A two-electron GaSb quantum dot in a magnetic field

Two electrons move in a continuous plane with ħω₀ = 1 meV of parabolic confinement and a perpendicular field of 0.2 T. GaSb is modelled by one band with m* = 0.041, dielectric constant 15.7 and |g*| = 9, taking 1 hartree = 27211.4 meV and μ_B = 0.057884 meV/T as exact. Is the ground state a singlet or a triplet?

Bounds on ε, on energies and on the fields at which levels change order are rounded outwards (lower ones down, upper ones up). Percentages come from the printed bounds.

In meV, ½ħω_c = 0.057884 × 0.2/0.041 = 0.28236, ħω = √(1² + 0.28236²) = 1.0391, and the effective hartree is 27211.4 × 0.041/15.7² = 4.5262. So the relative motion is p² + r²/4 + λ/r with λ = √(4.5262/1.0391) = 2.0871. If λ/r raises its lowest level of angular momentum m by ε, the energy is 1.0391(2 + m + ε) − 0.28236m, less 9 × 0.057884 × 0.2 = 0.1042 for the triplets of odd m. Only m ≥ 0 can win.

In the free state, Bazley gives ε ≥ min(λ/⟨r⟩, 2), and first order ε ≤ λ⟨r⟩/(2m + 1). The tangent 1/r ≥ 3/2a − r²/2a³ leaves an oscillator.
m | ⟨r⟩ | Bazley | a | tangent | first order
0 | √(π/2) | 1.665 | 1.9 | 1.6477 + 1(√0.3914 − 1), so 1.273 | 2.616
1 | (3/2)√(π/2) | 1.110 | 2.2 | 1.4230 + 2(√0.6080 − 1), so 0.982 | 1.308
2 | (15/8)√(π/2) | 0.888 | 2.6 | 1.2041 + 3(√0.7625 − 1), so 0.823 | 0.981

Now let f be that state times n powers of r. Rayleigh–Ritz gives upper bounds, and the inner projection λ/r ≥ λ|g⟩⟨g|r|g⟩⁻¹⟨g|, on the functions g = (free Hamiltonian − energy)f, gives lower ones.
m | at λ = 0 | simple bounds | n = 8
0 | 2.078 | [3.808, 4.797] | [3.92398, 3.92399]
1 | 2.731 | [3.884, 4.090] | [3.96435, 3.96436]
2 | 3.592 | [4.514, 4.612] | [4.56456, 4.56457]
The tangent at a = 3 puts m = 3 above 4.993 even with the Zeeman term, and rises by about 0.67 for each further m. So the ground state is the m = 0 singlet, with the m = 1 triplet 0.04036 to 0.04038 meV higher. Of the listed m, the simple bounds would leave m = 0 and 1 open.

The first five m have these energies at other fields, where a higher m may lie lower.
B (T) | ħω | λ | m = 0 | m = 1 | m = 2 | m = 3 | m = 4
0 | √(1 + 0²) = 1.000 | 2.127 | [3.801, 3.802] | [4.208, 4.209] | [4.953, 4.954] | [5.809, 5.810] | [6.714, 6.715]
0.05 | √(1 + 0.07059²) = 1.002 | 2.125 | [3.809, 3.810] | [4.120, 4.121] | [4.823, 4.824] | [5.585, 5.586] | [6.448, 6.449]
0.1 | √(1 + 0.1412²) = 1.010 | 2.117 | [3.832, 3.833] | [4.051, 4.052] | [4.715, 4.716] | [5.387, 5.388] | [6.213, 6.214]
0.3 | √(1 + 0.4235²) = 1.086 | 2.042 | [4.069, 4.070] | [3.941, 3.942] | [4.492, 4.493] | [4.847, 4.848] | [5.567, 5.568]
0.4 | √(1 + 0.56472²) = 1.1484 | 1.985 | [4.261, 4.262] | [3.974, 3.975] | [4.489, 4.490] | [4.708, 4.709] | [5.398, 5.399]
0.6 | √(1 + 0.8471²) = 1.311 | 1.858 | [4.754, 4.755] | [4.170, 4.171] | [4.645, 4.646] | [4.628, 4.629] | [5.295, 5.296]

These selected pairs of levels provably change order:
m | n | between (T) | width/upper end | time
0 and 1 | 2 | 0.213 and 0.230 | 7.4% | 0.25 s
0 and 1 | 3 | 0.22348 and 0.22355 | 0.031% | 0.24 s
0 and 1 | 4 | 0.22350 and 0.22351 | 0.0045% | 0.22 s
1 and 3 | 8 | 1.12318 and 1.12319 | 0.00089% | 0.25 s